Zero-point energy of BrSeI with the exact kinetic energy

In BrSeI, let ρ₁ and ρ₂ be the vectors from the central Se to Br and I, in units of 2.345 and 2.534 Å, and θ the angle between them. Put uᵢ = 1/|ρᵢ|, zᵢ = 1 − uᵢ and d = cos θ + 0.246. With the commonest isotopes and the centre of mass removed, in cm⁻¹,

H = −0.03884∇₁² − 0.02069∇₂² − (0.1959∇₁ + 0.1812∇₂)² + V₁ + V₂ + (0.03884u₁² + 0.02069u₂²)(326000d² + 136000d³) + W,
V₁ = 261000z₁² − 391000z₁³ + 20000000z₁⁶,
V₂ = 262000z₂² − 420000z₂³ + 30000000z₂⁶,
W = 69000z₁z₂ − 7100z₁u₁d − 7100z₂u₂d.

The potential was fitted to B3LYP/def2-TZVPP gradients near equilibrium, except for the sixth powers, which were added to keep each Vᵢ above most of its quadratic term. The rounded numbers define H. Bound the lowest of its levels E₀ ≤ E₁ ≤ … with zero angular momentum. All claims are about this model, not about experiment.

Bounds, including any figure marked "at least", are rounded outwards (lower ones down, upper ones up), and the coefficients of inequalities in the safe direction. Gaps and percentages come from the printed bounds.

Three steps lead to a solvable operator below H. The term with the sum of gradients is the central Se atom's kinetic energy, which is nonnegative and is dropped. By Sturm's theorem V₁ ≥ 211000z₁² and V₂ ≥ 214000z₂². And completing squares, 69000z₁z₂ ≥ −29400z₁² − 40500z₂², −7100z₁u₁d ≥ −5700z₁² − 57000·0.03884u₁²d² and −7100z₂u₂d ≥ −10700z₂² − 57000·0.02069u₂²d².

At zero angular momentum ψ depends only on the lengths ρᵢ and on c = cos θ, and on ρ₁ρ₂ψ each −∇ᵢ² acts as −∂²/∂ρᵢ² + uᵢ²L², with L² = −∂_c(1 − c²)∂_c. What is left therefore separates, since both bonds see the same angular operator L² + 269000d² + 136000d³. Its lowest levels λ are at least 501.71, 1504.67 and 2505.14, as found in Legendre polynomials with the potential among high degrees replaced by its minimum.

Each bond is then a Kratzer problem k(−∂²/∂ρ² + λu²) + Dz², with levels D(1 − g/n²) for g = D/k and n = v + ½ + √(g + λ + ¼), v = 0, 1, …. For Se–Br, k = 0.03884 and D = 211000 − 29400 − 5700 = 175900, so g ≈ 4528840 and the lowest has n − √g ≈ 0.617933 and an energy of at least 102.1. For Se–I, k = 0.02069 and D = 214000 − 40500 − 10700 = 162800, so g ≈ 7868540 and the lowest has n − √g ≈ 0.589472 and an energy of at least 68.4. Adding the two bonds' energies at the same λ, for quanta (v₁, v₂, angular), gives E₀ ≥ 170.5 from (0, 0, 0), E₁ ≥ 230.14 from (0, 0, 1), E₂ ≥ 286.44 from (0, 1, 0) and E₃ ≥ 289.62 from (0, 0, 2) (800 ms).

That bound on E₀ is 131.7 under the best upper bound below, or 44% of E₀. In the best trial state below (uncertified), the central atom's kinetic energy accounts for 76.4 of it, the lowered stretching curves for 24.2 and the cross terms for 21.8; the other 9.3 is gained by relaxing the state.

Temple's inequality needs a bound on E₁ above E₀ ≈ 302.2, and 230.14 is below it. Call the separable operator H₀. The levels of H₀ + t(H − H₀) rise with t, so a lower bound at one t holds at all larger t, and for H. If at some t a level's Ritz value is under the known bound on the next, Lehmann's method bounds that level and all lower ones from below. Starting from the separable state (0, 1, 1), with 520 functions (32 s):

t | known | Ritz value of the level beneath, at this t | new bounds
0.02 | E₅ ≥ 346.06 | 341.0 | E₄ ≥ 340.9
0.18 | E₄ ≥ 340.9 | 335.0 | E₃ ≥ 335, E₂ ≥ 330.5
0.58 | E₂ ≥ 330.5 | 327.6 | E₁ ≥ 327.6

Now take ρ₁^1840.4 exp(−1839ρ₁) ρ₂^2213.4 exp(−2212ρ₂) (1 − cos θ)^219(1 + cos θ)^132 times a polynomial in ρ₁, ρ₂ and cos θ. All integrals are rational multiples of its norm (4.0 s). The Ritz energy ε is an upper bound, and with E₁ ≥ 327.6 and the variance σ², Temple's lower bound is ε − σ²/(327.6 − ε), provided that the denominator is positive.

degree | functions | ε | σ² | Temple's bound | gap/E₀
0 | 1 | 312.0 | 3438 | 91.6 | 73%
2 | 10 | 302.9 | 399.9 | 286.6 | 5.4%
4 | 35 | 302.3 | 39.41 | 300.6 | 0.56%
6 | 84 | 302.18 | 3.314 | 302.04 | 0.046%
8 | 165 | 302.1771 | 0.2529 | 302.1670 | 0.0033%
10 | 286 | 302.17683 | 0.01835 | 302.17610 | 0.00024%

So 302.17610 ≤ E₀ ≤ 302.17683 for BrSeI. The harmonic frequencies of this H are 282.332, 236.775 and 86.240, and half their sum, 302.6735, is too high by at least 0.49. The best state has ⟨z₁⟩ = 0.00114, ⟨z₂⟩ = 0.000898 and ⟨d⟩ = −0.00048, uncertified.

Gaps and ratios use the printed bounds unless stated. Intermediate decimals and uncertified values are each rounded from full precision, but the half sum and the gain from relaxing use the printed ones. The final lower bound is the row of degree 10.